A one-dimensional cluster A₂B₂ with contact forces

The real line holds two bosons A of mass 5 and two bosons B of mass 1. H = Σpᵢ²/2mᵢ + Σgᵢⱼδ(xᵢ − xⱼ) over six pairs (ħ = 1), where g(AA) = −1, g(AB) = −3 and g(BB) = 2. Is A₂B₂ stable, and where is the bottom E of its spectrum?

Decimal bounds, including those on the margin of stability, are rounded outwards (lower ones down, upper ones up). Percentages come from the printed bounds.

A pair of reduced mass μ has the cusp exp(−κ|x|), with κ = −μg: κ(AA) = 1 × 5/2 = 5/2, κ(AB) = 3 × 5/6 = 5/2 and κ(BB) = −2 × 1/2 = −1. So A₂ is bound at −½ × 5/2 × 1 = −5/4 and AB is bound at −½ × 5/2 × 3 = −15/4.

Hall–Post: the internal kinetic energy is the sum of the pairs' relative ones with weights (mᵢ + mⱼ)/12, and each weight divides that pair's energy. Dropping the BB repulsion leaves E ≥ −(5/4)/(5/6) − 4 × (15/4)/(1/2) = −63/2 = −31.5000.

Barta: E is at least the least Hψ/ψ of any positive ψ. The product ψ of the six cusps cancels every δ, and decays in each gap at the rate a = Σκ of the pairs spanning it. With vᵢ = −∂ᵢ ln ψ/mᵢ, the four orderings up to reflection have
ordering | a | v | Hψ/ψ = −Σ½mv² | probability
AABB | 15/2, 10, 4 | −3/2, −1/2, 6, 4 | −45/8 − 5/8 − 18 − 8 = −129/4 | 156/685
ABAB | 15/2, 13/2, 4 | −3/2, 1, 1/2, 4 | −45/8 − 1/2 − 5/8 − 8 = −59/4 | 48/137
ABBA | 15/2, 13/2, 15/2 | −3/2, 1, −1, 3/2 | −45/8 − 1/2 − 1/2 − 45/8 = −49/4 | 64/685
BAAB | 4, 13/2, 4 | −4, −1/2, 1/2, 4 | −8 − 5/8 − 5/8 − 8 = −69/4 | 45/137
The least value, in AABB, proves E ≥ −129/4 = −32.2500. The probabilities go as 1/Πa, halved for ABBA and BAAB with no separate mirror image, and averaging gives E ≤ −10589/548 ≤ −19.3229.

The v need not be a gradient. Squaring ∂ᵢ + mᵢvᵢ proves E ≥ −max Σ½mv² whenever the separation speeds of two neighbours, before and after their exchange, add up to at least −2g: 2 for AA, 6 for AB and −4 for BB. The optimum rounds to this, with v reversed and negated in mirror images.
ordering | v | Σ½mv²
AABB | −1.28, −0.28, 4.88, 2.88 | 20.3464
ABAB | −1.92, 0.21, 1.05, 4.08 | 20.3175
ABBA | −1.97, 1, −1, 1.97 | 20.4045
BAAB | −4.37, −0.5, 0.5, 4.37 | 20.3469
In AABB, for instance, AA has 2 × 1 = 2, AB has 5.16 + 0.84 = 6 with ABAB and BB has 2 × (−2) = −4. Hence E ≥ −20.4045.

For an upper bound, let the rate in a gap depend freely on the two groups that it separates: a = 8.1 for A–AB₂, 4 for B–A₂B, 9 for A₂–B₂ and 7.6 for AB–AB.
ordering | probability, rounded to sum to 1 | v | Σ½mv² | contacts Σga
AABB | 0.2721 | −1.62, −0.18, 5, 4 | 27.14 | −8.1 − 27 + 8 = −27.1
ABAB | 0.3222 | −1.62, 0.5, 0.72, 4 | 15.98 | −24.3 − 22.8 − 12 = −59.1
ABBA | 0.0795 | −1.62, 0.5, −0.5, 1.62 | 13.37 | −24.3 + 15.2 − 24.3 = −33.4
BAAB | 0.3262 | −4, −0.72, 0.72, 4 | 18.59 | −12 − 7.6 − 12 = −31.6
The unrounded entries give E ≤ −19.7168, and sums of 3, 8 and 24 such functions, with identical particles told apart and then symmetrized, give −19.7908, −19.9061 and −19.9385 (0.89 s).

Against E ≤ −19.9385, relative gaps are 58% for Hall–Post, 62% for Barta and 2.0% for the unrounded v, whose bound is −20.3417 (8 ms). Dropping the BB repulsion lowers that to −24.043. Uncertified, the optimum's multipliers (and the trial state) give probability 0.285 (0.320) to ABAB, 0.312 (0.314) to BAAB and 0.344 (0.298) to AABB, the trial state's three likeliest orderings, while ⟨δ⟩ is 4.34 (4.58) for AA, 3.28 (3.21) for AB and 1.51 (1.62) for BB.

The same bound on the fragments gives thresholds of at least −12.3037 for B + A₂B, −15/2 for AB + AB, at least −5.7988 for A + AB₂ and −5/4 for A₂ + B₂. So A₂B₂ is stable, by at least 7.6348, or about 38% of |E|.